Moment hierarchy for the transverse-field Ising antiferromagnet on the trellis lattice, J = (0.5, 0.8, 1), h = 0.8

Spins 1/2 with Pauli matrices X, Y, Z sit on the infinite trellis lattice (3³.4²). Its 2D cell has two sites (A1, A2), and A1(1,0) is A1 shifted by (1,0) cells. Each cell's five bonds form three symmetry classes:
class 1, J₁ = 0.5: A1–A1(1,0), A2–A2(1,0) (making chains)
class 2, J₂ = 0.8: A1–A2, A1–A2(1,0) (making chains)
class 3, J₃ = 1: A1–A2(0,1) (making dimers)
H = Σ J ZᵢZⱼ − h Σ Xᵢ counts each bond once, with h = 0.8. Bound the ground-state energy per site, e.

Bounds and proved ranges are rounded outwards (lower ends down, upper ends up). Gaps and percentages come from the printed numbers.

Let z₁, z₂, z₃ be the means of ⟨ZZ⟩ over each class and x that of ⟨X⟩ over the sites. Then e = 0.5 z₁ + 0.8 z₂ + 0.5 z₃ − 0.8 x. A site's X term anticommutes with its half of its bonds, of norm 1.8. Their squares add, so e ≥ −√(0.8² + 1.8²) ≥ −1.9698.

Any state bounds e from above. These repeat a unit along the given cell vectors, perhaps with commuting or disjoint gates on top, so that interval arithmetic can evaluate them on the infinite lattice.
optimized unit | repeated by | e ≤
four unentangled spins | (2,0) (1,−1) | −1.16 + 10⁻⁶
four spins with 10 commuting gates exp(−iθSᶻSᶻ), one a bond, in local axes | (2,0) (1,−1) | −1.1670
one 14-site cluster | (3,−1) (1,2) | −1.1901
one 14-site cluster joined by three 4-site gates | (3,−1) (1,2) | −1.1949

The matrix ⟨P†Q⟩ over any list of operators is positive semidefinite in every state. A ground state averaged over symmetries keeps its energy, so entries can be equated under translations and 4 point operations, and many vanish or coincide by spin symmetries and time reversal. Optimizing over the remaining entries, or moments, is a semidefinite program, whose dual certificate is verified in interval arithmetic. The list is centred on A1, with 1 included, and reach is the sum of an operator's sites' distances from the centre, in bonds. For example, with A1, A1(1,0), A2, A2(0,1) as sites 0 to 3, the matrix's real part includes
P \ Q | Z₀ | Z₁ | Z₂ | Z₃ | iY₀
Z₀ | 1 | z₁ | z₂ | z₃ | x
Z₁ | z₁ | 1 | ⟨Z₁Z₂⟩ | ⟨Z₁Z₃⟩ | 0
Z₂ | z₂ | ⟨Z₁Z₂⟩ | 1 | ⟨Z₂Z₃⟩ | 0
Z₃ | z₃ | ⟨Z₁Z₃⟩ | ⟨Z₂Z₃⟩ | 1 | 0
iY₀ | x | 0 | 0 | 0 | 1

rung | operators added (how many) | moments | e ≥ | relative gap to −1.1949 | uncertified z₁, z₂, z₃, x | seconds
1 | X, Y, Z to reach 1 (18); H's own bond strings to reach 1 (5) | 31 | −1.3579 | 14% | −0.53, −0.36, −0.83, 0.48 | <0.1
2 | X, Y, Z to reach 2 (48); H's own bond strings to reach 2 (8) | 101 | −1.2955 | 8.4% | −0.52, −0.24, −0.75, 0.59 | <0.1
3 | other Pauli strings on bonds to reach 2 (64) | 321 | −1.2422 | 4.0% | −0.46, −0.22, −0.73, 0.58 | 0.1
4 | products of spins two steps apart to reach 2 (153) | 1217 | −1.2273 | 2.7% | −0.45, −0.22, −0.73, 0.58 | 1
5 | three-spin products to reach 2 (270) | 1374 | −1.2242 | 2.5% | −0.45, −0.22, −0.73, 0.58 | 2
6 | H's own bond strings to reach 8 (106) | 5572 | −1.2209 | 2.2% | −0.44, −0.22, −0.72, 0.58 | 36
Three-spin products live on connected triples.

Starting from rung 5's −1.2242, each group of operators is either dropped or extended by one shell:
operators | e ≥ if dropped | next reach (how many) | moments | e ≥ if extended
X, Y, Z | −1.2243 | not run | – | –
H's own bond strings | −1.2242 | 3 (22) | 1808 | −1.2237
other Pauli strings on bonds | −1.2246 | not run | – | –
products of spins two steps apart | −1.2262 | not run | – | –
three-spin products | −1.2273 | not run | – | –
Dropping three-spin products costs most, 0.0031 or 11% of that rung's gap. Adding other Pauli strings on bonds gained 0.0533 at first, but only 0.0004 of that is lost by dropping them now.

Rung 6 raises the −1.9698 found by hand to −1.2209, with a separate certificate that isn't printed. So −1.2209 ≤ e ≤ −1.1949, which is 0.0349 to 0.0609 below the unentangled state's −1.16. Diagonalizing 16 sites with periods (4,0) (1,−2) gives an uncertified −1.1838, which the upper bound rules out for the infinite lattice. Minimizing and maximizing a mean under rung 5 and e ≤ −1.1949 bounds it too.
symmetry-averaged mean | rung 6, uncertified | best trial state | proved range
z₁ | −0.440 | −0.587 | −0.736 to −0.103
z₂ | −0.221 | −0.136 | −0.399 to −0.058
z₃ | −0.724 | −0.759 | not run
x | 0.577 | 0.516 | 0.399 to 0.733
ZZ on A1–A2(1,1) (2 steps) | 0.430 | not run | 0.093 to 0.731
ZZ on A1–A2(−1,0) (2 steps) | 0.480 | not run | 0.086 to 0.743
ZZ on A1–A2(2,1) (3 steps) | −0.066 | not run | −0.668 to 0.557
ZZ on A1–A1(1,1) (3 steps) | −0.488 | not run | not run
ZZ on A1–A1(2,1) (4 steps) | 0.568 | not run | not run

At other values of h, rung 5 and a state with commuting gates, its repeating unit and angles chosen afresh for each row, give these bounds, beside the rung's uncertified means:
h | e ≥ | e ≤ | relative gap | z₁ | z₂ | z₃ | x | ZZ on A1–A2(1,1)
0.2 | −1.0101 | −1.0100 | 0.0099% | −0.99 | −0.0001 | −0.99 | 0.10 | 0.99
0.4 | −1.0415 | −1.0404 | 0.11% | −0.94 | −0.01 | −0.95 | 0.22 | 0.94
0.6 | −1.1191 | −1.0921 | 2.5% | −0.54 | −0.20 | −0.82 | 0.47 | 0.53
1 | −1.3480 | −1.3076 | 3.1% | −0.37 | −0.22 | −0.64 | 0.66 | 0.36
1.2 | −1.4880 | −1.4419 | 3.2% | −0.31 | −0.22 | −0.55 | 0.74 | 0.29
1.6 | −1.8080 | −1.7670 | 2.3% | −0.19 | −0.18 | −0.40 | 0.85 | 0.17